Gap of an XYZ ferromagnet at its factorizing field on the kagome lattice

Spins ½ sit on the kagome lattice (each site has 4 neighbours). H sums a term h over the bonds: P + (2/3)Q, where P projects on 3|↑↑⟩ − 5|↓↓⟩ and Q on the singlet. Bound the least nonzero level Δ in the limit of large tori.

All bounds are rounded outwards (lower ones down, upper ones up). The percentage width comes from the printed bounds.

In Pauli matrices, h = 5/12 − (79/204)XX′ + (11/204)YY′ + (1/12)ZZ′ − (2/17)(Z + Z′). The two uniform products of |↑⟩ ± (√15/5)|↓⟩ have zero energy, and overlap by 1/4 per site.

Upper bounds. Call one ground state's spin 0 and the orthogonal spin 1. Then h gives 01 the energy 79/102 and 11 the energy 2/17, with amplitude 11/102 for 01 ↔ 10 and −√15/17 for 01 ↔ 11. Waves of a few flips become orthogonal to both ground states on large tori. One flip spread evenly over all sites costs 4 × 15/17 = 60/17. The normalized uniform waves of one flip and two on bonds have the matrix [[60/17,−2√30/17], [−2√30/17,254/51]], whose lowest level gives Δ ≤ 3.29. The best one-flip Bloch wave found gives Δ ≤ 2.89. Bloch waves of all configurations within 1 move of one flip (9 per cell, 0.04 s) give 2.83, and 97.0% of the best one's weight is on single flips. Allowing up to 5 moves gains nothing in the first 3 digits.

Lower bounds come from H² ≥ γH. In H², products of disjoint bonds are ≥ 0, and adjacent ones obey {h,h′} ≥ −c(h + h′), with c set by the worse parity sector of three spins:
on ↓↑↑, ↑↓↑, ↑↑↓, ↓↓↓: h + h′ = [[61,−34,0,−45], [−34,68,−34,0], [0,−34,61,−45], [−45,0,−45,150]]/102, {h,h′} = [[1836,−2074,3181,−4905], [−2074,2312,−2074,3060], [3181,−2074,1836,−4905], [−4905,3060,−4905,11250]]/10404, c = 0.2162 ≤ 0.217
Also (2/3)h ≤ h² ≤ h. So each bond is left with γ = 2/3 − 6 × 0.217 ≈ −0.64, which proves nothing.

Knabe's argument squares the star of bonds at each site, which counts each adjacent pair once and each h² twice. The star of 4 has gap ≥ 0.708 (a root of 10404x⁴ − 81804x³ + 218065x² − 228232x + 78720). Then each bond is left with γ = 0.708 + 0.708 − 1, and Δ ≥ 0.416.
The triangles of bonds have gap 43/34. Square each instead, correct the count of h², and pay c for the adjacent pairs left over. Then each bond is left with γ = 1 × 43/34 − 4 × 0.217, and Δ ≥ 0.396.

A semidefinite program instead splits H² − γH, sharing out its nearby products and each P and Q among clusters so that every cluster's operator is ≥ 0:
clusters added | shapes so far | unknown weights | Δ ≥ | seconds
three connected sites | 2 | 4 | 0.478 | 0.02
a site with its neighbours and all their mutual bonds | 3 | 13 | 1.05 | 0.06
loops of 3 and 6 sites | 4 | 18 | 1.18 | 0.09
all connected sets of 4 | 7 | 40 | 1.19 | 0.2
all connected sets of 5 | 15 | 137 | 1.62 | 0.5
two loops with a common bond, up to 7 sites | 16 | 163 | 2.19 | 0.7
Without the products of disjoint bonds, the last row would give 1.00.

So 2.19 ≤ Δ ≤ 2.83, a width of 23% of the upper bound.